Ground-state bootstrap of two planar rotors with ferromagnetic coupling

The angles φⱼ have period 2π, and nⱼ = −i ∂/∂φⱼ has no cut-off. H = n₁² + n₂² + V, with
  V = −3 cos(φ₁ − φ₂) + cos 3φ₁ + cos 3φ₂.
Bound the ground energy E₀ on both sides.

Bounds are rounded outwards (lower ones down, upper ones up). Gaps and growth factors come from the printed numbers.

The ground state is invariant under (φ₁, φ₂) → (−φ₁, −φ₂) and (φ₁, φ₂) → (φ₂, φ₁). For an angle θ, write i[H, θ] = 2κm with [θ, m] = i, and V′ = i[m, V]. The stationarity of m sin tθ is the recursion 2κt⟨m cos tθ m⟩ = ⟨V′ sin tθ⟩ − ½κt³⟨cos tθ⟩. For instance, at t = 1:
  θ = 3φ₁: κ = 9, m = (1/3)n₁, V′ = sin(φ₁ − φ₂) − sin 3φ₁
    ⟨m cos θ m⟩ = (−1 − 9⟨cos 3φ₁⟩ + ⟨cos(2φ₁ + φ₂)⟩ − ⟨cos(4φ₁ − φ₂)⟩ + ⟨cos 6φ₁⟩)/36
  θ = φ₁ − φ₂: κ = 2, m = 0.5n₁ − 0.5n₂, V′ = 3 sin(φ₁ − φ₂) − 1.5 sin 3φ₁ + 1.5 sin 3φ₂
    ⟨m cos θ m⟩ = (6 − 4⟨cos(φ₁ − φ₂)⟩ − 3⟨cos(2φ₁ + φ₂)⟩ − 3⟨cos(φ₁ + 2φ₂)⟩ − 6⟨cos(2φ₁ − 2φ₂)⟩ + 3⟨cos(4φ₁ − φ₂)⟩ + 3⟨cos(φ₁ − 4φ₂)⟩)/16

For a real periodic F, H is the local energy ε = (H exp F)/exp F plus a positive form in the operators ∂ⱼ − ∂ⱼF. Take
  F = 0.5 cos(φ₁ − φ₂) − 0.1 cos 3φ₁ − 0.1 cos 3φ₂
  ∂₁F = −0.5 sin(φ₁ − φ₂) + 0.3 sin 3φ₁
  ∂₂F = 0.5 sin(φ₁ − φ₂) + 0.3 sin 3φ₂
  ε = −0.34 − 2 cos(φ₁ − φ₂) + 0.1 cos 3φ₁ + 0.15 cos(2φ₁ + φ₂) + 0.15 cos(φ₁ + 2φ₂) + 0.1 cos 3φ₂ + 0.25 cos(2φ₁ − 2φ₂) − 0.15 cos(4φ₁ − φ₂) − 0.15 cos(φ₁ − 4φ₂) + 0.045 cos 6φ₁ + 0.045 cos 6φ₂
A sum of squares proves ε ≥ −2.32, so E₀ ≥ −2.32. With more harmonics,
  F = 0.92 cos(φ₁ − φ₂) − 0.1 cos 3φ₁ − 0.01 cos(2φ₁ + φ₂) − 0.11 cos(φ₁ + 2φ₂) − 0.05 cos 3φ₂ − 0.03 cos(2φ₁ − 2φ₂) + 0.01 cos(4φ₁ − φ₂)
  ε = −0.9376 − 1.081 cos(φ₁ − φ₂) + 0.0382 cos 3φ₁ + 0.3212 cos(2φ₁ + φ₂) − 0.4208 cos(φ₁ + 2φ₂) + 0.4482 cos 3φ₂ + 0.5726 cos(2φ₁ − 2φ₂) − 0.1054 cos(4φ₁ − φ₂) − 0.1314 cos(φ₁ − 4φ₂) + 0.0443 cos 6φ₁ + 0.0038 cos(5φ₁ + φ₂) + 0.03475 cos(4φ₁ + 2φ₂) + 0.0044 cos(3φ₁ + 3φ₂) − 0.1082 cos(3φ₁ − 3φ₂) + 0.03175 cos(2φ₁ + 4φ₂) + 0.033 cos(φ₁ + 5φ₂) + 0.01125 cos 6φ₂ + 0.064 cos(5φ₁ − 2φ₂) + 0.009 cos(2φ₁ − 5φ₂) − 0.012 cos(7φ₁ − φ₂) + 0.0021 cos(4φ₁ − 4φ₂) − 0.003 cos(6φ₁ − 3φ₂) + 0.00085 cos(8φ₁ − 2φ₂)
Now ε ≥ −1.8, so E₀ ≥ −1.8.

At level L, an operator O combines products of up to L of V's exponentials, and of up to L − 1 with one nⱼ. Every state has ⟨O†O⟩ ≥ 0, and the ground state is stationary and has ⟨O†[H, O]⟩ ≥ 0 too. The least and greatest ⟨H⟩ that they allow bound E₀, by exactly checked semidefinite duals. The gap is from the lower bound to the best trial energy, relative to the energy gained from V, −E₀ ≈ 1.57.

L | operators | lower, from ⟨O†O⟩ alone | lower | upper | gap | seconds
1 | 9 | −2.11 | −1.82 | none | 0.16 | 0.1
2 | 39 | −1.5772 | −1.5705 | 1.60 | 0.0013 | 0.3
3 | 105 | −1.56905 | −1.56852084 | −0.73 | 2.5×10⁻⁸ | 4

Trial states give E₀ ≤ −1.16 (a product state) and E₀ ≤ −1.56852080 (all |nⱼ| ≤ 15). With constraints left out at level 2:

restriction | lower | distance from the best trial energy grows by
no exponential multiplies an nⱼ | −1.593 | ×12
only multiples of one term's angle | −1.592 | ×12
⟨O†[H, O]⟩ ≥ 0 only at level 1, stationarity kept | −1.5761 | ×3.8
no product of two exponentials | −1.606 | ×19
no new operator uses 3φ₁ or 3φ₂ | −1.68 | ×56

The constraints bound other means too. The last two columns are uncertified.

mean of | certified at level 2, with ⟨H⟩ ≤ the trial energy | an optimum of ⟨O†O⟩ ≥ 0 at level 1 | product state
cos(φ₁ − φ₂) | [0.709, 0.722] | 0.74 | 0.67
cos 3φ₁ | [−0.159, −0.144] | −0.36 | −0.23
n₁² | [0.428, 0.454] | 0.41 | 0.66
n₁n₂ | [−0.332, −0.313] | −0.18 | 0 within 10⁻⁴

Second-order perturbation theory gives −2.361, which is provably too low. The harmonic approximation min V + ½Σω, with min V ≈ −5 and ω ≈ 4.24, 5.48, gives −0.14, which is provably too high.